Bounds on the magnetization curve of the spin-1/2 Heisenberg antiferromagnet on a bond-depleted square lattice, J = (3/4, 1, 1/3, 2/3)

Spins 1/2 sit on an infinite square lattice with 1/5 of its bonds removed. Its 2D cell has five sites (A1, A2, B1, B2, C), and B1(1,0) is B1 shifted by (1,0) cells. Each cell's eight bonds form four symmetry classes:
class 1, J₁ = 3/4: B1–C, B2–C (making three-site paths)
class 2, J₂ = 1: A1–B1(1,0), A2–B2(1,0) (making dimers)
class 3, J₃ = 1/3: A1–A2(0,−1), A1–A2(1,−1) (making chains)
class 4, J₄ = 2/3: A1–B1, A2–B2 (making dimers)
H = Σ J Sᵢ·Sⱼ − h Σ Sᶻᵢ counts each bond once, with ħ = 1. Bound the ground-state energy per site e at every h ≥ 0, and the field h* at which all spins become polarized.

Decimal bounds and ranges are rounded outwards (lower ends down, upper ends up). Gaps come from the rounded bounds.

Let c₁, c₂, c₃, c₄ be the mean of ⟨S·S⟩ over each class, and m that of ⟨Sᶻ⟩, which by site letter is m = (2/5)m(A) + (2/5)m(B) + (1/5)m(C). Then e = (3/10)c₁ + (2/5)c₂ + (2/15)c₃ + (4/15)c₄ − hm. A piece with total spin T has Tᶻ ≤ T, so any rising line under its levels, plotted against T, is an operator inequality in Tᶻ. Averaged over the piece's symmetry copies, it holds for these means in any state. S₁, S₂, … are a piece's spins as listed, and a sum of spins shares its letter with its quantum number.

The bond B1–C has levels −3/4, 1/4 at T = 0, 1, so c₁ ≥ max[−3/4, m(B) + m(C) − 3/4].
The bond A1–B1(1,0) likewise gives c₂ ≥ max[−3/4, m(A) + m(B) − 3/4].
The bond A1–A2(0,−1) likewise gives c₃ ≥ max[−3/4, 2m(A) − 3/4].
The bond A1–B1 likewise gives c₄ ≥ max[−3/4, m(A) + m(B) − 3/4].
(a) On the three-arm star {B1, A1, C, A1(−1,0)}, K = S₂+S₃+S₄ and T = S₁+K give S₁·K = (1/2)T(T+1) − (1/2)K(K+1) − 3/8. Its lowest level for each T is −3/4, −5/4, 3/4 at T = 0, 1, 2, and Tᶻ averages to 2m(A) + m(B) + m(C). So
  c₁ + c₂ + c₄ ≥ max[−5/4, 4m(A) + 2m(B) + 2m(C) − 13/4].
(b) On the square {A1, A1(1,0), B1(1,0), A2(1,−1)} (opposite corners first), K = S₁+S₂, L = S₃+S₄ and T = K+L give K·L = (1/2)T(T+1) − (1/2)L(L+1) − (1/2)K(K+1). Its lowest level for each T is −2, −1, 1 at T = 0, 1, 2, and Tᶻ averages to 3m(A) + m(B). So
  c₂ + 2c₃ + c₄ ≥ max[−2, 3m(A) + m(B) − 2, 6m(A) + 2m(B) − 3].
(c) On the two-arm star {B1, C, A1(−1,0)}, K = S₂+S₃ and T = S₁+K give S₁·K = (1/2)T(T+1) − (1/2)K(K+1) − 3/8. Its lowest level for each T is −1, 1/2 at T = 1/2, 3/2, and Tᶻ averages to m(A) + m(B) + m(C). So
  c₁ + c₂ ≥ max[−1, (3/2)m(A) + (3/2)m(B) + (3/2)m(C) − 7/4].
(d) On the four-arm star {A1, B1, A2(0,−1), B1(1,0), A2(1,−1)}, K = S₂+S₃+S₄+S₅ and T = S₁+K give S₁·K = (1/2)T(T+1) − (1/2)K(K+1) − 3/8. Its lowest level for each T is −1, −3/2, 1 at T = 1/2, 3/2, 5/2, and Tᶻ averages to 3m(A) + 2m(B). So
  c₂ + 2c₃ + c₄ ≥ max[−3/2, (15/2)m(A) + 5m(B) − 21/4].

Minimizing e under these, with c₁ ≤ 1/4, c₂ ≤ 1/4, c₃ ≤ 1/4, c₄ ≤ 1/4, |m(A)| ≤ 1/2, |m(B)| ≤ 1/2 and |m(C)| ≤ 1/2, gives a broken line:
h | optimal c₁, c₂, c₃, c₄ | optimal m(A), m(B), m(C) | e ≥
0 to 1/6 | −1/4, −3/4, −1/4, −1/4 | 1/4, −1/4, 1/2 | −19/40 − (1/10)h
1/6 to 29/48 | −5/12, −7/12, −1/3, −1/4 | 1/6, 0, 1/3 | −169/360 − (2/15)h
29/48 to 95/48 | −9/44, −23/44, −5/22, −23/44 | 3/22, 1/11, 5/11 | −581/1320 − (2/11)h
95/48 to 49/24 | −1/8, −1/2, −1/4, −1/2 | 1/8, 1/8, 1/2 | −97/240 − (1/5)h
49/24 to 19/8 | 0, −1/4, −1/4, −1/4 | 1/4, 1/4, 1/2 | −1/5 − (3/10)h
above 19/8 | 1/4, 1/4, 1/4, 1/4 | 1/2, 1/2, 1/2 | 11/40 − (1/2)h
As e is concave in h, and its slope is at least −1/2, only the corners need proof, each by a positive combination of the inequalities. For example:
  h = 0: e = (1/30)c₂ + (1/5)(c₁ + c₂ + c₄) + (1/10)(c₁ + c₂) + (1/15)(c₂ + 2c₃ + c₄) ≥ −1/40 − 1/4 − 1/10 − 1/10 = −19/40
  h = 95/48: e = (13/120)(c₁ − m(B) − m(C)) + (17/120)(c₂ − m(A) − m(B)) + (1/5)(c₄ − m(A) − m(B)) + (13/240)(c₂ + 2c₃ + c₄ − 3m(A) − m(B)) + (23/240)(2c₁ + 2c₂ − 3m(A) − 3m(B) − 3m(C)) + (1/80)(c₂ + 2c₃ + c₄) ≥ −13/160 − 17/160 − 3/20 − 13/120 − 161/480 − 3/160 = −4/5
  h = 19/8: e = (19/120)(−m(C)) + (4/15)(c₁ − m(B) − m(C)) + (11/30)(c₂ − m(A) − m(B)) + (2/15)(c₃ − 2m(A)) + (4/15)(c₄ − m(A) − m(B)) + (1/60)(2c₁ + 2c₂ − 3m(A) − 3m(B) − 3m(C)) ≥ −19/240 − 1/5 − 11/40 − 1/10 − 1/5 − 7/120 = −73/80

Trial states give upper bounds. In the cone state the spins have azimuth 0° at A1, 0° at A2, 180° at B1, 180° at B2, 0° at C, advancing by 0° and 180° per cell along the axes, and one polar angle θ. So e ≤ −(11/40) sin²θ + (11/40) cos²θ − (1/2)h cos θ, which is least at cos θ = (5/11)h, up to 1.
State 1 has each class-2 bond at its lowest level with T = Tᶻ = 0, and the other spins up: c₁ = 0, c₂ = −3/4, c₃ = 0, c₄ = 0 and m = 1/10, so e ≤ −3/10 − (1/10)h.
State 2 has all spins up: c₁ = 1/4, c₂ = 1/4, c₃ = 1/4, c₄ = 1/4 and m = 1/2, so e ≤ 11/40 − (1/2)h.

The pieces are added one at a time below. Gaps are relative to 0.300, the size of the trial energy at h = 0. The last column is what the inequalities allow once e is at most the trial energy, before that is rounded.
h | e ≥ from bonds | with (a) | with (b) | with (c) | with (d) | e ≤ | gap | m over its saturated value
0 | −0.825 | −0.559 | −0.559 | −0.509 | −0.475 | −0.300 (state 1) | 58% | ≤ 0.51
0.5 | −0.825 | −0.598 | −0.559 | −0.559 | −0.537 | −0.350 (state 1) | 62% | ≤ 0.60
1 | −0.825 | −0.681 | −0.625 | −0.625 | −0.622 | −0.400 (state 1) | 74% | ≤ 0.75
1.5 | −0.842 | −0.764 | −0.725 | −0.715 | −0.713 | −0.530 (cone) | 61% | 0.07 to 0.88
2 | −0.892 | −0.848 | −0.825 | −0.805 | −0.805 | −0.729 (cone) | 25% | 0.25 to 0.98

Above h = 19/8 the lower bound equals the polarized state's energy, so h* ≤ 19/8. The cone is lower than that state up to h = 11/5. Small tilts εu, with u = 2, 2, −2, −2, 1 on A1, A2, B1, B2, C and reversed with each step along the second axis, do better. As Σ(uᵢ − uⱼ)² is 18, 32, 32 and 32 by class, they change a cell's energy by ε²/2 times hΣSᵢuᵢ² − ΣJSᵢSⱼ(uᵢ − uⱼ)² = (17/2)h − 155/8, which is negative for h < 155/68. So 2.279 ≤ h* ≤ 2.375.